Ground-state bootstrap of a soft mode with two components

On the whole of ℝ², with ħ = 1, H = ½(p_x² + p_y²) + V and
  V = 2(x² + y²) − 0.5(x² + y²)² + 0.5x²y² + 0.1(x² + y²)³.
Bound the ground energy E₀ on both sides.

Bounds, including derived ones, are rounded outwards (lower ones down, upper ones up). Widths, growth factors and percentages come from the printed numbers, and keep two significant digits.

Expanded, V = 0.1x⁶ + 0.3x⁴y² + 0.3x²y⁴ + 0.1y⁶ − 0.5x⁴ − 0.5x²y² − 0.5y⁴ + 2x² + 2y². The ground state is invariant under y → −y, x → −x and (x, y) → (y, x). The partial derivatives of V are
  V_x = 0.6x⁵ + 1.2x³y² + 0.6xy⁴ − 2x³ − xy² + 4x
  V_y = 0.6x⁴y + 1.2x²y³ + 0.6y⁵ − x²y − 2y³ + 4y
Stationarity, ⟨[H, O]⟩ = 0, gives
  O = xp_x: ⟨p_x²⟩ = 0.6⟨x⁶⟩ + 1.2⟨x⁴y²⟩ + 0.6⟨x²y⁴⟩ − 2⟨x⁴⟩ − ⟨x²y²⟩ + 4⟨x²⟩
So E₀ = ⟨ε⟩, with ε = 0.4x⁶ + 1.2x⁴y² + 1.2x²y⁴ + 0.4y⁶ − 1.5x⁴ − 1.5x²y² − 1.5y⁴ + 4x² + 4y².

Every state has ⟨O†O⟩ ≥ 0, and the ground state also has ⟨O†[H, O]⟩ ≥ 0, as O cannot lower its energy. For O = ∂_x + W, with a polynomial W, these are ⟨P⟩ ≥ 0 and ⟨N⟩ ≥ 0, where
  P = xV_x + W² − W_x, N = ½V_xx − 2WV_x + 0.5|∇W|², and likewise in the other variables.

From below:
  O = ∂_x + 1.8x − 0.16x³ − 0.01xy²: P₁ = 0.6256x⁶ + 1.2032x⁴y² + 0.6001x²y⁴ − 2.576x⁴ − 1.036x²y² + 7.72x² + 0.01y² − 1.8
  O = ∂_y + 1.8y − 0.01x²y − 0.16y³: P₂ = 0.6001x⁴y² + 1.2032x²y⁴ + 0.6256y⁶ − 1.036x²y² − 2.576y⁴ + 0.01x² + 7.72y² − 1.8
  ε − 0.5P₁ − 0.5P₂ = 0.0872x⁶ + 0.29835x⁴y² + 0.29835x²y⁴ + 0.0872y⁶ − 0.212x⁴ − 0.464x²y² − 0.212y⁴ + 0.135x² + 0.135y² + 1.8
This equals 1.8 + Σ vᵀGv, where the positive pivots of G's Gaussian elimination show that it is a sum of squares:
  v = (xy², x³, x), G = [0.12435, 0.089175, −0.112; 0.089175, 0.0872, −0.106; −0.112, −0.106, 0.135], pivots ≈ 0.12, 0.023, 0.0058
  v = (y³, x²y, y), G = [0.0872, 0.087, −0.106; 0.087, 0.12, −0.12; −0.106, −0.12, 0.135], pivots ≈ 0.087, 0.033, 3.6×10⁻⁵
Hence E₀ ≥ 1.8.

From above:
  O = ∂_x + 2.1x: N₃ = −2.52x⁶ − 5.04x⁴y² − 2.52x²y⁴ + 9.9x⁴ + 6x²y² + 0.3y⁴ − 19.8x² − 0.5y² + 4.205
  O = ∂_y + 2.1y: N₄ = −2.52x⁴y² − 5.04x²y⁴ − 2.52y⁶ + 0.3x⁴ + 6x²y² + 9.9y⁴ − 0.5x² − 19.8y² + 4.205
  −ε − 0.26N₃ − 0.26N₄ = 0.2552x⁶ + 0.7656x⁴y² + 0.7656x²y⁴ + 0.2552y⁶ − 1.152x⁴ − 1.62x²y² − 1.152y⁴ + 1.278x² + 1.278y² − 2.1866
This equals −2.25 + 0.1064x²y² + Σ vᵀGv:
  v = (y², x², 1), G = [0.0108, 0.0104, −0.0235; 0.0104, 0.0108, −0.024; −0.0235, −0.024, 0.0634], pivots ≈ 0.011, 7.9×10⁻⁴, 0.0099
  v = (xy², x³, x), G = [0.7656, 0.3828, −0.8736; 0.3828, 0.2552, −0.5814; −0.8736, −0.5814, 1.326], pivots ≈ 0.77, 0.064, 0.0014
  v = (y³, y), G = [0.2552, −0.5814; −0.5814, 1.325], pivots ≈ 0.26, 4.5×10⁻⁴
Hence E₀ ≤ 2.25.

From above:
  O = ∂_x + 5.8x − 2.8x³ − 2.6xy²: P₅ = 8.44x⁶ + 15.76x⁴y² + 7.36x²y⁴ − 34.48x⁴ − 31.16x²y² + 46.04x² + 2.6y² − 5.8
  O = ∂_x + 1.8x + 0.1x³ − 0.1xy²: N₆ = −0.12x⁸ − 0.12x⁶y² + 0.12x⁴y⁴ + 0.12x²y⁶ − 1.76x⁶ − 4.52x⁴y² − 2.36x²y⁴ + 7.945x⁴ + 6.19x²y² + 0.305y⁴ − 16.86x² − 0.68y² + 3.62
  O = ∂_y + 5.8y − 2.6x²y − 2.8y³: P₇ = 7.36x⁴y² + 15.76x²y⁴ + 8.44y⁶ − 31.16x²y² − 34.48y⁴ + 2.6x² + 46.04y² − 5.8
  O = ∂_y + 1.8y − 0.1x²y + 0.1y³: N₈ = 0.12x⁶y² + 0.12x⁴y⁴ − 0.12x²y⁶ − 0.12y⁸ − 2.36x⁴y² − 4.52x²y⁴ − 1.76y⁶ + 0.305x⁴ + 6.19x²y² + 7.945y⁴ − 0.68x² − 16.86y² + 3.62
  −ε − 0.0451P₅ − 0.355N₆ − 0.0451P₇ − 0.355N₈ = 0.0426x⁸ − 0.0852x⁴y⁴ + 0.0426y⁸ − 0.155844x⁶ + 0.199688x⁴y² + 0.199688x²y⁴ − 0.155844y⁶ + 0.126298x⁴ − 0.084268x²y² + 0.126298y⁴ + 0.033036x² + 0.033036y² − 2.04704
This equals −2.055 + 0.32x²y² + Σ vᵀGv:
  v = (x⁴ − y⁴, y², x², 1), G = [0.0426, 0.077922, −0.088883, 0.0091; 0.077922, 0.144498, −0.163134, 0.016518; −0.088883, −0.163134, 0.186098, −0.019482; 0.0091, 0.016518, −0.019482, 0.00796], pivots ≈ 0.043, 0.0020, 4.9×10⁻⁴, 0.0054
  v = (x³ + xy², x), G = [0.021922, −0.039; −0.039, 0.072], pivots ≈ 0.022, 0.0026
Hence E₀ ≤ 2.055.

Give weight 1 to x and y and weight 3 to each momentum. Both conditions, for all O up to a total weight, and stationarity, for products of two such O, form a semidefinite program in the moments. Its least and greatest ⟨H⟩ bound E₀, and its duals are checked exactly. The width between the bounds is relative to the zero-point energy, E₀ − min V ≈ 1.84.

constraints | free moments | lower | upper | width | seconds
⟨V⟩ with position moments only | 5 | −0.0001 | none | — | 0.03
weight 3, without ⟨O†[H, O]⟩ ≥ 0 | 5 | 1.804 | none | — | 0.04
weight 3 (12 operators) | 7 | 1.804 | 2.07 | 0.14 | 0.07
weight 4 (21 operators) | 12 | 1.8356 | 1.881 | 0.025 | 0.1
weight 5 (33 operators) | 18 | 1.84223 | 1.8440 | 9.6×10⁻⁴ | 0.2
weight 6 (51 operators) | 24 | 1.8423632 | 1.842414 | 2.8×10⁻⁵ | 0.2
weight 7 (75 operators) | 33 | 1.84236842 | 1.84236920 | 4.2×10⁻⁷ | 0.7
weight 8 (105 operators) | 42 | 1.84236843 | 1.84236845 | 1.1×10⁻⁸ | 1

Trial states give E₀ ≤ 1.84331 (Hartree product) and E₀ ≤ 1.84236844 (44 oscillator states a variable). The bootstrap's upper bound passes the first at weight 6.

With constraints left out at weight 5, each bound's distance from the opposite end of the best interval, [1.84236843, 1.84236844], grows by the factor in brackets:

restriction | lower | upper
momenta appear in no product | 1.84140 (×7.0) | 1.98 (×84)
no O above weight 3 mixes variables | 1.832 (×75) | 1.876 (×21)
⟨O†O⟩ only without momenta | 1.63 (×1500) | 1.925 (×51)
⟨O†[H, O]⟩ ≥ 0 only to weight 4, stationarity kept | 1.8410 (×9.9) | 1.854 (×7.1)
⟨O†O⟩ only to weight 4 | 1.8356 (×49) | 1.879 (×22)

The same constraints bound other means. The further columns are uncertified.

mean of | certified at weight 5 | a loose optimum at weight 3, without ⟨O†[H, O]⟩ ≥ 0 | Hartree product state
x² | [0.28172, 0.28256] | 0.30 | 0.28
x²y² | [0.07633, 0.07709] | 0.088 | 0.079
x⁴ | [0.2384, 0.2407] | 0.28 | 0.24
p_x² | [0.8864, 0.8882] | 0.83 | 0.89

O = x − 0.03xy² has zero mean, ⟨O[H, O]⟩ ≤ 0.4918 and ⟨O²⟩ ≥ 0.2771, so E₁ − E₀ ≤ 1.775 (diagonalization gives 1.771). The variance of x is at least 0.281, so the dipole sum rule makes its polarizability at least 4 × 0.281² ≥ 0.315. A Gaussian with variances 0.28 and 0.28 gives E₀ ≤ 1.84383, above the best upper bound by 0.079% of the zero-point energy.